Lehmann's bounds on three ¹Σ⁺ levels of BHe₂⁷⁺ (line with spacings R and 3R/2, R = 0.8 bohr)

Two electrons move in the continuum around fixed nuclei: He(1), B and He(2) lie on a line in that order, with spacings R and 3R/2, where R = 0.8. In atomic units Ĥ = h₁ + h₂ + 1/r₁₂, with h = −∇²/2 − 2/r_He(1) − 5/r_B − 2/r_He(2). Energies omit the nuclear repulsion, 10/0.8 + 10/1.2 + 4/2 ≈ 22.833. The point group is C∞v, of whose rotations about the z axis only multiples of 45° are used to sort the states. In the sector ¹Σ⁺ (totally symmetric), the levels are E₀ ≤ E₁ ≤ …, with each multiplet counted once. Enclose the lowest few together.

Energy bounds are rounded outwards (lower ones and ρ down, upper ones up), and certified gaps are rounded up. Heights above E₀ and their percentages come from the printed bounds.

The states of h below −1.99 are counted by the eigenvalues above 1 of its Birman–Schwinger kernel. Expanding that in 1950 Sturmians, with a bound on the rest, shows that eigenvalue number 31 is at most 0.966, so there are only 30: 10×σ + 6×π + 3×δ + φ. Gaussian orbitals |i⟩ approximate those, and 6×σ + 3×π + δ more allow for correlation. Bounds on their residuals prove h ≥ Σ eᵢ|i⟩⟨i| − 1.99(1 − P), where P projects on all 44. These are the main ones used below, with their radius about the centre of charge, their mean inverse distance from each kind of centre (which shows where they sit) and their e:

orbital | √⟨r²⟩ | ⟨1/r_He(1)⟩ | ⟨1/r_B⟩ | ⟨1/r_He(2)⟩ | e
1σ | 0.363 | 1.28 | 4.99 | 0.83 | −16.692
2σ | 0.939 | 2.27 | 1.47 | 0.78 | −8.285
3σ | 1.10 | 0.89 | 1.30 | 1.77 | −7.227
4σ | 1.3 | 0.82 | 1.08 | 1.20 | −4.991
5σ | 1.6 | 0.92 | 0.95 | 0.75 | −3.979
6σ | 2.0 | 0.78 | 0.80 | 0.55 | −3.539
7σ | 1.9 | 0.74 | 0.66 | 0.86 | −3.037

Without repulsion a configuration has its bare energy, the sum of its e. A state with an electron outside P is only known to lie above −16.692 − 1.99 = −18.682, a ceiling on every bound from these orbitals. Bazley's projection restores part of the repulsion: by Cauchy–Schwarz, 1/r₁₂ is at least the operator that is (Q r₁₂ Q)⁻¹ on a set Q of configurations and 0 elsewhere, so that replacement lowers every level.

Alone in Q, a configuration is lifted by 1/⟨r₁₂⟩, which is less than its true ⟨1/r₁₂⟩, while the others stay at their bare energies. The lowest few are:

sector | configuration | bare | ⟨r₁₂⟩ | bare + 1/⟨r₁₂⟩ | ⟨1/r₁₂⟩
¹Σ⁺ | (1σ)² | −16.692 − 16.692 = −33.384 | 0.4393 | −31.11 | 3.11
¹Σ⁺ | 1σ 2σ | −16.692 − 8.285 = −24.977 | 0.8504 | −23.80 | 1.52
¹Σ⁺ | 1σ 3σ | −16.692 − 7.227 = −23.919 | 1.119 | −23.03 | 1.21
¹Σ⁺ | 1σ 4σ | −16.692 − 4.991 = −21.683 | 1.247 | −20.88 | 1.05
¹Σ⁺ | 1σ 5σ | −16.692 − 3.979 = −20.671 | 1.510 | −20.01 | 0.970
¹Σ⁺ | 1σ 6σ | −16.692 − 3.539 = −20.231 | 1.901 | −19.70 | 0.743
¹Σ⁺ | 1σ 7σ | −16.692 − 3.037 = −19.729 | 1.828 | −19.18 | 0.659

That projection supplies a ρ ≤ Eₙ. Take the lowest n Ritz functions ψ of K correlated Gaussians, with upper bounds λ and residuals r = (Ĥ − λ)ψ. If their matrix of (Ĥ − x)(Ĥ − ρ) has k negative eigenvalues, then at least k levels lie between x and ρ, so Eₙ₋ₖ > x. That is Lehmann's bound. Even with half its kinetic energy, h is certified to stay above −32. So with T the electrons' kinetic energy and any s > 0, Ĥ + c ≥ (T + s)/2 for c = 64 + s/2. Dividing the product by Ĥ + c gives a weighted bound, in which (ρ + c)μ takes the place of ‖r‖² when x is near λ, for a certified μ ≥ 2⟨r|(T + s)⁻¹|r⟩. For comparison, "one by one" estimates the gap from applying that to single functions from the top down, each taking as its ρ the better of the result for the level above and Bazley's bound on it.

¹Σ⁺ has 16·17/2 (σ⊗σ) + 9·10/2 (π⊗π) + 4·5/2 (δ⊗δ) + 1·2/2 (φ⊗φ) = 192 configurations. With Q made from the lowest orbitals:

orbitals | size of Q | E₀ ≥ | E₁ ≥ | E₂ ≥ | E₃ ≥
1 | 1 | −31.108 | −24.977 | −23.919 | −21.683
2 | 3 | −31.087 | −23.919 | −23.784 | −21.683
3 | 6 | −31.026 | −23.783 | −22.971 | −21.683
5 | 7 | −31.018 | −23.783 | −22.967 | −21.683
8 | 13 | −30.995 | −23.768 | −22.958 | −20.839
12 | 25 | −30.970 | −23.719 | −22.917 | −20.835
18 | 47 | −30.961 | −23.715 | −22.916 | −20.806
30 | 83 | −30.948 | −23.701 | −22.904 | −20.804
37 | 134 | −30.907 | −23.676 | −22.878 | −20.758
44 | 192 | −30.666 | −23.599 | −22.800 | −20.720

Take n = 3, ρ = −20.72, s = 20 and c = 74. In brackets is each Ritz value's gap to its weighted lower bound, with both rounded outwards:

K | λ₀ | λ₁ | λ₂ | seconds
12 | −30.289 (1.637) | −23.302 (7.626) | −22.493 (6.551) | 0.3
24 | −30.387 (0.394) | −23.497 (1.690) | −22.686 (2.278) | 0.9
48 | −30.415 (0.054) | −23.534 (0.312) | −22.733 (0.549) | 1.9
96 | −30.4192 (0.0067) | −23.541 (0.041) | −22.743 (0.069) | 7.3
192 | −30.41970 (0.00072) | −23.5421 (0.0041) | −22.7443 (0.0071) | 24
384 | −30.41974 (0.00013) | −23.54224 (0.00061) | −22.7444 (0.0011) | 89

At K = 384, the certified gaps compare with the estimates from the matrix's diagonal alone:

level | ‖r‖²/(ρ − λ) | unweighted gap | μ(ρ + c)/(ρ − λ) | weighted gap | one by one
E₀ | 4.11/9.69974 ≈ 0.42 | 0.44 | 2.05×10⁻⁵·53.28/9.69974 ≈ 0.00011 | 0.00013 | 0.00015
E₁ | 3.09/2.82224 ≈ 1.1 | 1.2 | 3.16×10⁻⁵·53.28/2.82224 ≈ 0.00060 | 0.00061 | 0.0020
E₂ | 3.14/2.0244 ≈ 1.6 | 1.6 | 3.83×10⁻⁵·53.28/2.0244 ≈ 0.0010 | 0.0011 | 0.0010

level | leading configurations (uncertified) | best enclosure | height above E₀
E₀ | (1σ)² 98% | [−30.41987, −30.41974] | —
E₁ | 1σ 2σ 95% | [−23.54285, −23.54224] | [6.87689, 6.87763] (±0.0054%)
E₂ | 1σ 3σ 94% | [−22.7455, −22.7444] | [7.67424, 7.67547] (±0.0080%)